Closed-form bounds for a C₂₀H₁₄ hydrocarbon with four hexagons in the Hubbard model

The molecule is C₂₀H₁₄, with the SMILES C=CC1=CC=C2C=CC=C3C=C4C(=C)C=CC=C4C1=C23. Its 20 carbons, numbered in that order, have one π orbital each, and the 23 bonds are 1–2–…–14, 15–16–17–18–19–20, 3–19, 6–20, 10–20, 12–18 and 13–15. The Hamiltonian is H = −t Σ hᵢⱼ + U Σ nᵢ↑nᵢ↓, where hᵢⱼ = Σσ (c†ᵢσ cⱼσ + h.c.) hops along a bond. Here t = 1 and U = 4, so energies are in units of t.

We bracket E₀, the lowest energy of this finite lattice model with 20 π electrons, from the bond graph and its spectrum. Working figures are rounded, while bounds come from interval arithmetic.

Bounds are rounded outwards (lower ones down, upper ones up), and working figures to the nearest. Gaps and percentages come from the printed bounds, and a percentage after “at least” is rounded down.

The graph is bipartite, with the 10 atoms 1, 3, 5, 7, 9, 11, 13, 16, 18 and 20 on one sublattice and 10 on the other, so by Lieb's theorem the ground state has spin 0. Its adjacency matrix A has no zero eigenvalues, and the eigenvalues are ±x, where y = x² solves y¹⁰ − 23y⁹ + 219y⁸ − … + 9 = 0. So x = 2.55903, 2.14015, 1.90962, 1.55342, 1.38522, 1.25196, 1, 0.88322, 0.71894 and 0.16768. Dropping the repulsion gives E₀ ≥ −2Σx ≥ −27.139.

At half filling the repulsion equals 2Σ(nᵢ − 1)². Give each atom all of its repulsion and half of each hop. Its d neighbours act as one orbital with hopping √d/2, so that star's lowest energy is 1 − √(1 + d). With two of degree 1, 10 of degree 2 and eight of degree 3, E₀ ≥ −2×0.4143 − 10×0.7321 − 8×1.0000 = −16.1496.

Langer and Mattis's bound splits H − 20 by spin, into two copies of Tσ + Σsᵢ(nᵢσ − ½), where Tσ is one spin's hopping and sᵢ = 2nᵢ,−σ − 1 = ±1 is conserved. With s the diagonal matrix of those signs, each is at least −½tr√(A² + 1 − (As + sA)). Changing sign on one sublattice reverses only the last term, so by concavity it can be dropped:
E₀ ≥ 20 − tr√(A² + 1) ≈ 20 − 2(2.7475 + 2.3623 + 2.1556 + 1.8475 + 1.7085 + 1.6023 + 1.4142 + 1.3342 + 1.2316 + 1.0140) = −14.8354, and the certified bound is E₀ ≥ −14.836.

For upper bounds, let the two spins fill the negative levels of −A with opposite staggered potentials ±Δ. At Δ = 1.5, with ω = √(x² + Δ²), each eigenvalue ±x contributes −x²/ω to the hopping energy and Δ/ω to the total staggered moment.

x | eigenvalues | ω | x²/ω | Δ/ω
2.55903 | 2 | 2.96625 | 2.20771 | 0.50569
2.14015 | 2 | 2.61347 | 1.75255 | 0.57395
1.90962 | 2 | 2.42830 | 1.50173 | 0.61772
1.55342 | 2 | 2.15942 | 1.11748 | 0.69463
1.38522 | 2 | 2.04177 | 0.93979 | 0.73466
1.25196 | 2 | 1.95382 | 0.80223 | 0.76773
1.00000 | 2 | 1.80278 | 0.55470 | 0.83205
0.88322 | 2 | 1.74071 | 0.44814 | 0.86172
0.71894 | 2 | 1.66339 | 0.31074 | 0.90177
0.16768 | 2 | 1.50934 | 0.01863 | 0.99381

The hopping energy is −19.30740, and the moment per atom is m = 0.748373. Each atom's double occupancy is (1 − mᵢ²)/4, and uneven moments only lower the total, so this spin-density wave's repulsion is at most 20(1 − m²) ≈ 8.79876, and E₀ ≤ −10.508. A self-consistent unrestricted determinant reaches −10.572, with |n↑ − n↓| = 0.88 (14), 0.87 (1), 0.77 (2, 4, 5, 7, 9, 11, 15, 17), 0.76 (8, 16), 0.68 (3, 12, 18, 19) and 0.67 (6, 10, 13, 20) on the atoms in brackets.

The free determinant Φ can also be mixed with Σ(nᵢ↑ − ½)(nᵢ↓ − ½)Φ. Φ's bond orders pᵢⱼ = (sign A)ᵢⱼ run from 0.410 on 12–13 to 0.889 on 1–2. Before rounding, they have Σp⁴ = 3.5718 over all pairs and Σp³ = 5.2732 over bonds. By Wick's theorem the new state has norm² v = (20 + 2×3.5718)/16 = 1.6965, and lies (27.1385 + 2×5.2732)/(4v) = 5.5533 above Φ. This two-state mixture has about −7.1385 + 2.77665 − √(2.77665² + 16v), and gives E₀ ≤ −10.265.

A product of singlets puts the six-electron ground state on the hexagons {3, 4, 5, 6, 19, 20} and {12, 13, 15, 16, 17, 18} (at most −3.6687 each) and the two-electron one on 1–2, 8–9 and 10–11 (2 − √8 = −0.8284 each), and leaves one electron on each of atoms 7 and 14. The other eight bonds average to zero, so E₀ ≤ −9.822.

With the unrestricted determinant, −14.836 ≤ E₀ ≤ −10.572, a gap of 40% of that state's binding energy from separate atoms. A matrix-product state of bond dimension 200 reaches −12.755, so at least 51% of that gap is on the upper side. Redoing the closed-form constructions at other U, with Δ retuned (to 0, the free determinant, for U ≤ 1), gives:

U | E₀ ≥ | ≤ spin-density wave | ≤ two-state mixture | ≤ product of singlets | gap to the best of these
0.5 | −24.832 | −24.638 | −24.713 | −19.847 | 0.48%
1 | −22.841 | −22.138 | −22.428 | −17.886 | 1.8%
2 | −19.536 | −17.214 | −18.169 | −14.527 | 7.5%
8 | −9.644 | −5.608 | 4.855 | −5.512 | 72%
16 | −5.441 | −2.856 | 34.615 | −2.859 | 90%